Ground state of a quantum graph with one independent loop and eight Dirichlet ends

The wires are AB, AF, BC, BD, CE, CF, DG, EH, AO, DO, EO, FO, GO, GO, HO, HO of length 1. On each, the Hamiltonian is −d²/dx². At an end marked O, ψ = 0. At the vertices A to H, ψ is continuous and its outgoing slopes add up to zero. Bound the lowest level λ₁.

Bounds are rounded outwards (lower ones down, upper ones up), and the tabulated energies are rounded up. Gaps come from the printed bounds.

The total length is 16, and every point has two routes to O that share no wire, so rearrangement onto an interval gives λ₁ ≥ π²/256 ≥ 0.0385.

The torsion function w solves −w″ = 1. Its vertex values, named after the vertices, obey Σ(own − neighbour's)/ℓ = Σℓ/2, summed over a vertex's wires, of lengths ℓ:

6A − 2B − 2F = 3
−2A + 6B − 2C − 2D = 3
−2B + 6C − 2E − 2F = 3
−2B + 6D − 2G = 3
−2C + 6E − 2H = 3
−2A − 2C + 6F = 3
−2D + 6G = 3
−2E + 6H = 3

So (A, B, C, D, E, F, G, H) = (25, 32, 32, 21, 21, 25, 13, 13)/12.

wire | ℓ | w, with x from the first end | maximum | ∫w | ∫w²
AB | 1 | 25/12 + 13x/12 − x²/2 | 8/3 at B | 59/24 | 6.073
AF | 1 | 25/12 + x/2 − x²/2 | 53/24 at x = 1/2 | 13/6 | 4.696
BC | 1 | 8/3 + x/2 − x²/2 | 67/24 at x = 1/2 | 11/4 | 7.564
BD | 1 | 8/3 − 5x/12 − x²/2 | 8/3 at B | 55/24 | 5.323
CE | 1 | 8/3 − 5x/12 − x²/2 | 8/3 at C | 55/24 | 5.323
CF | 1 | 8/3 − x/12 − x²/2 | 8/3 at C | 59/24 | 6.073
DG | 1 | 7/4 − x/6 − x²/2 | 7/4 at D | 3/2 | 2.288
EH | 1 | 7/4 − x/6 − x²/2 | 7/4 at E | 3/2 | 2.288
AO | 1 | 25/12 − 19x/12 − x²/2 | 25/12 at A | 9/8 | 1.629
DO | 1 | 7/4 − 5x/4 − x²/2 | 7/4 at D | 23/24 | 1.175
EO | 1 | 7/4 − 5x/4 − x²/2 | 7/4 at E | 23/24 | 1.175
FO | 1 | 25/12 − 19x/12 − x²/2 | 25/12 at F | 9/8 | 1.629
GO | 1 | 13/12 − 7x/12 − x²/2 | 13/12 at G | 5/8 | 0.490
GO | 1 | 13/12 − 7x/12 − x²/2 | 13/12 at G | 5/8 | 0.490
HO | 1 | 13/12 − 7x/12 − x²/2 | 13/12 at H | 5/8 | 0.490
HO | 1 | 13/12 − 7x/12 − x²/2 | 13/12 at H | 5/8 | 0.490

For a positive function, the least value of −w″/w is a lower bound (Barta), so λ₁ ≥ 1/max w ≥ 0.3582. As a trial state, w gives λ₁ ≤ ∫w/∫w² ≈ 24.083/47.196, at most 0.5103.

Grounding one more vertex (ψ = 0 there) gives a lowest level of at most λ₂. The new torsion function peaks at 1.906 for A, 1.420 for B, 1.420 for C, 2.245 for D, 2.245 for E, 1.906 for F, 2.640 for G and 2.640 for H. With B grounded it has A = 11/12, C = 4/3, D = 3/4, E = 5/4, F = 5/4, G = 3/4, H = 11/12 and peaks on CE and on CF, so Barta gives λ₂ ≥ 0.704.

With more digits, the energy of w is 24.0833/47.1958 ≈ 0.510285, and its variance is 16/47.1958 − 0.510285² ≈ 0.078622. Temple's bound is 0.510285 − 0.078622/(0.704 − 0.510285), so λ₁ ≥ 0.1044, no better than Barta's 0.3582. Each further step solves −v″ = w and replaces w by v. The table gives its energy and variance, and Temple's bound both with λ₂ ≥ 0.704 and with λ₂ ≥ 1.25, which an exact count of levels proves.

step | upper | variance | lower, with 0.704 | with 1.25 | smaller gap/upper | time so far
1 | 0.510286 | 0.078622 | 0.1044 | 0.4039 | 21% | <1 ms
2 | 0.4858 | 0.00226 | 0.4754 | 0.4828 | 0.62% | 2 ms
3 | 0.4841776 | 0.000171 | 0.48339 | 0.48395 | 0.047% | 4 ms
4 | 0.4840418 | 1.53×10⁻⁵ | 0.483972 | 0.484021 | 0.0043% | 5 ms